A sum of squares for a Heisenberg magnet on a graph of six sites and eight bonds

Site i has spin sᵢ and spin vector Sᵢ (ħ = 1). Enclose the lowest eigenvalue E₀ of
  (a) H = S₁·S₂ + S₁·S₃ + S₁·S₄ + S₂·S₅ + S₃·S₅ + S₄·S₅ + S₄·S₆ + S₅·S₆, with all spins 1/2
  (b) H = 5S₁·S₂ + 5S₁·S₃ + 3S₁·S₄ + 4S₂·S₅ + 4S₃·S₅ + 4S₄·S₅ + 4S₄·S₆ + 5S₅·S₆, with all spins 1/2

Bounds are rounded outwards (lower ones down, upper ones up). Percentages come from the rounded numbers as printed.

(a) The aim is to write the energy as a constant plus squares A†A, whose means cannot be negative. Write [i j] for 4Sᵢ·Sⱼ. For spins ½, [i j]² = 3 − 2[i j] and [i j][j k] + [j k][i j] = 2[i k]. H is unchanged by the site permutation (2 3). Average the ground state over the group that this generates, and write ≃ between operators that then have equal means. Let K = 4H ≃ 2[1 2] + [1 4] + 2[2 5] + [4 5] + [4 6] + [5 6], and take
  A₁ = 5 + [1 2] + [1 3] + [1 4]
    A₁² = 34 + 8[1 2] + 8[1 3] + 8[1 4] + 2[2 3] + 2[2 4] + 2[3 4] ≃ 34 + 16[1 2] + 8[1 4] + 2[2 3] + 4[2 4]
  A₂ = 7 − 2[3 4] − [3 6] + 2[4 6]
    A₂² = 76 − 40[3 4] − 24[3 6] + 24[4 6] ≃ 76 − 40[2 4] − 24[2 6] + 24[4 6]
  A₃ = 4 + [2 5] + [3 5] + [4 5] + [5 6]
    A₃² = 28 + 6[2 5] + 6[3 5] + 6[4 5] + 6[5 6] + 2[2 3] + 2[2 4] + 2[2 6] + 2[3 4] + 2[3 6] + 2[4 6] ≃ 28 + 12[2 5] + 6[4 5] + 6[5 6] + 2[2 3] + 4[2 4] + 4[2 6] + 2[4 6]
Let W = 9A₁² + 2A₂² + 12A₃², and compare it with the energy term by term:
operator | coefficient in W | in 72K
[1 2] | 9·16 = 144 | 144
[1 4] | 9·8 = 72 | 72
[2 5] | 12·12 = 144 | 144
[4 5] | 12·6 = 72 | 72
[4 6] | 2·24 + 12·2 = 72 | 72
[5 6] | 12·6 = 72 | 72
[2 3] | 9·2 + 12·2 = 42 | 0
[2 4] | 9·4 + 2·(−40) + 12·4 = 4 | 0
[2 6] | 2·(−24) + 12·4 = 0 | 0
1 | 9·34 + 2·76 + 12·28 = 794 | 0
So 72K ≃ W − 794 − 42[2 3] − 4[2 4]. As ⟨W⟩ ≥ 0 and each bracket is −3 or 1, 4E₀ ≥ (−794 − 42 − 4)/72 = −35/3 ≥ −11.6667.

For an upper bound, take 3a + 3b + c, where a = (1,2)(3,5)(4,6), b = (1,3)(2,5)(4,6), c = (1,4)(2,5)(3,6) are products of singlets (↑↓ − ↓↑)/√2. Between two of them, Sᵢ·Sⱼ is −3/4 or 3/4 times the overlap if their bonds link i to j in an odd or even number of steps, and otherwise 0. So
  ⟨a|H|a⟩ = (3/4)(−1 − 1 − 1) = −9/4
  ⟨a|b⟩ = 1/2, ⟨a|H|b⟩ = (3/8)(−1 − 1 − 1 − 1 − 1) = −15/8
  ⟨a|c⟩ = 1/4, ⟨a|H|c⟩ = (3/16)(−1 − 1 − 1 − 1 − 1 − 1 − 1 + 1) = −9/8
  ⟨b|H|b⟩ = (3/4)(−1 − 1 − 1) = −9/4
  ⟨b|c⟩ = 1/2, ⟨b|H|c⟩ = (3/8)(−1 − 1 − 1 − 1) = −3/2
  ⟨c|H|c⟩ = (3/4)(−1 − 1) = −3/2
and ⟨H⟩ = [9·(−9/4) + 18·(−15/8) + 6·(−9/8) + 9·(−9/4) + 6·(−3/2) − 3/2]/[9 + 18·(1/2) + 6·(1/4) + 9 + 6·(1/2) + 1] = −183/65 ≤ −2.8153.

Hence −2.9167 ≤ E₀ ≤ −2.8153, a gap of 3.6% of the trial energy's depth below the spectrum's mean (at 0). Numerically (uncertified) E₀ ≈ −2.8508, so the lower bound has 65% of the slack.

(b) Average as before. Let K = 4H ≃ 10[1 2] + 3[1 4] + 8[2 5] + 4[4 5] + 4[4 6] + 5[5 6], and take
  A₁ = 3 + [1 5] + [2 5] + [3 5] + [4 5] + [5 6]
    A₁² = 24 + 4[1 5] + 4[2 5] + 4[3 5] + 4[4 5] + 4[5 6] + 2[1 2] + 2[1 3] + 2[1 4] + 2[1 6] + 2[2 3] + 2[2 4] + 2[2 6] + 2[3 4] + 2[3 6] + 2[4 6] ≃ 24 + 4[1 5] + 8[2 5] + 4[4 5] + 4[5 6] + 4[1 2] + 2[1 4] + 2[1 6] + 2[2 3] + 4[2 4] + 4[2 6] + 2[4 6]
  A₂ = 12 + 3[1 2] + 3[1 3] + [1 4]
    A₂² = 201 + 54[1 2] + 54[1 3] + 22[1 4] + 18[2 3] + 6[2 4] + 6[3 4] ≃ 201 + 108[1 2] + 22[1 4] + 18[2 3] + 12[2 4]
  A₃ = 3 − 2[3 4] − 2[3 6] + [4 6]
    A₃² = 36 − 24[3 4] − 24[3 6] + 12[4 6] ≃ 36 − 24[2 4] − 24[2 6] + 12[4 6]
  A₄ = 3 − 2[1 5] − 2[1 6] + [5 6]
    A₄² = 36 − 24[1 5] − 24[1 6] + 12[5 6]
Let W = 36A₁² + 2A₂² + 6A₃² + 3A₄²:
operator | in W | in 36K
[1 2] | 36·4 + 2·108 = 360 | 360
[1 4] | 36·2 + 2·22 = 116 | 108
[2 5] | 36·8 = 288 | 288
[4 5] | 36·4 = 144 | 144
[4 6] | 36·2 + 6·12 = 144 | 144
[5 6] | 36·4 + 3·12 = 180 | 180
[1 5] | 36·4 + 3·(−24) = 72 | 0
[1 6] | 36·2 + 3·(−24) = 0 | 0
[2 3] | 36·2 + 2·18 = 108 | 0
[2 4] | 36·4 + 2·12 + 6·(−24) = 24 | 0
[2 6] | 36·4 + 6·(−24) = 0 | 0
1 | 36·24 + 2·201 + 6·36 + 3·36 = 1590 | 0
So 36K ≃ W − 1590 − 8[1 4] − 72[1 5] − 108[2 3] − 24[2 4]. Thus 4E₀ ≥ (−1590 − 8 − 72 − 108 − 24)/36 = −901/18 ≥ −50.0556.

For an upper bound, take the state with
  S₂ + S₃ (spin 1) and S₁ + S₅ (spin 1) coupled to spin 0, with scalar product −2
  the singlet S₄·S₆ = −3/4
In a group of sites at its largest spin p, Sᵢ acts as sᵢ/p times the group's spin, and an inner bond gives sᵢsⱼ. A bond between separate factors of the state gives ⟨Sᵢᶻ⟩⟨Sⱼᶻ⟩. This gives ⟨H⟩ = 5·(−1/2) + 5·(−1/2) + 4·(−1/2) + 4·(−1/2) + 4·(−3/4) = −12.

Hence −12.5139 ≤ E₀ ≤ −12, a gap of 4.3% of the trial energy's depth below the spectrum's mean (at 0). Numerically E₀ ≈ −12.1244, so the lower bound has 76% of the slack.